Torsional levels of 5-hydroxyisoxazole

Let φ be the O–C–O–H dihedral angle of 5-hydroxyisoxazole (SMILES Oc1ccno1). In cm⁻¹, on 2π-periodic functions,

H = −F d²/dφ² + V, F = 21.5, V = 665 − 274 cos φ − 411 cos 2φ + 20 cos 3φ.

V was fitted to MP2/def2-TZVP energies along a relaxed scan (rms error 2 cm⁻¹), and F to the inverse reduced moment of inertia; the rounded numbers define H. Let E₀ < E₁ < … be the levels whose states are even in φ. Bound the ground level E₀ and the spacings above it, and find what they prove about the shape of 5-hydroxyisoxazole. All claims are about this model, not about experiment.

Bounds, including derived ones, the tabulated min U and any figure marked "at least", are rounded outwards (lower ones down, upper ones up). Percentages come from the printed numbers.

Between 0° and 180°, V peaks at 101° (1109.3). The well at 0° has V = 0.00 and V″ = 1738.0, so its harmonic quantum is √(2·21.5·1738.0) = 273.38 and its harmonic ground level 136.69. The well at 180° has V = 508.00 and V″ = 1550.0, so its harmonic quantum is √(2·21.5·1550.0) = 258.17 and its harmonic ground level 637.09.

For any S(φ), Barta's inequality with exp S gives E₀ ≥ min U, where U = V − 21.5(S″ + S′²). A cosine series S makes U a polynomial in cos φ, whose minimum is checked by Sturm's theorem.

S = 6.15 cos φ gives U ≈ 258.408 − 141.775 cos φ − 4.408 cos 2φ + 20.000 cos 3φ, with the minima 131.759 at 17° and 376 at 180°.

S = 6.57963 cos φ − 0.104654 cos 2φ gives a U with the minima 132.4618 at 0° and 132.4617 at 28°.

S = 6.641766 cos φ − 0.1296275 cos 2φ + 0.004245 cos 3φ gives a U with the minima 132.47109 at 12° and 132.47111 at 38°.

cosines in S | best min U found | distance to the upper bound 132.472153, relative to the zero-point energy 132 | time
1 | 131.75 | 0.55% | 80 ms
2 | 132.461 | 0.0084% | 100 ms
3 | 132.4710 | 0.00087% | 200 ms
4 | 132.47203 | 9.3×10⁻⁵% | 300 ms

Excited levels need another argument. Keep cos mφ for m ≤ M. Within the omitted waves H ≥ 21.5m², and only the first 3 of them couple back, so a finite matrix bounds every level from below. That floor passes E₂ only from m ≈ √(629.8/21.5) = 5.4. The upper ends are Ritz values, and the results after this table use M = 16. Rows that would repeat the one above are left out.

M | E₀ | E₂ | time
4 | [120, 141] | [605, 732] | 7 ms
6 | [132.27, 132.78] | [629.6, 635.5] | 10 ms
8 | [132.4704, 132.4768] | [629.7697, 629.7723] | 8 ms
10 | [132.472145, 132.472182] | [629.770707, 629.770723] | 10 ms
12 | [132.472152, 132.472153] | [629.770711, 629.770712] | 10 ms

In this table Barta's bound with 4 cosines is passed at M = 10. The lowest harmonic level, 136.69, is too high by at least 4.2.

With E₁ in [624.1682, 624.1683], the spacing E₁ − E₀ is 491.69 to 491.70. The same truncation works in the other sector, where the bounds are subtracted before rounding. Among sin mφ, the lowest level is 255.78 to 255.79 above E₀. E₀ is about 976.8 below the lowest peak, at 101°.

Which levels belong to the well at 180°? A Ritz vector's residual, over the certified distance to the neighbouring levels, bounds the error in any probability (Davis–Kahan), here by 9×10⁻⁵. The weights from 101° to 180°, with its symmetric images, are:

level | energy | weight
E₀ | [132.472152, 132.472153] | ≤ 0.001
E₁ | [624.1682, 624.1683] | ≤ 0.001
E₂ | [629.770711, 629.770712] | ≥ 0.999

So E₂ is the first of these levels to lie mostly in that range, and it is below the well's rim, 1109.3. That conformer of 5-hydroxyisoxazole is 497.29 to 497.30 cm⁻¹ above the ground level. Against the well at 0°, the minima alone would say 508.00, and the harmonic levels 500.40.

Gaps and ratios use the printed bounds unless stated. Intermediate decimals and uncertified values are each rounded from full precision, but the harmonic levels and the differences between wells use the printed ones.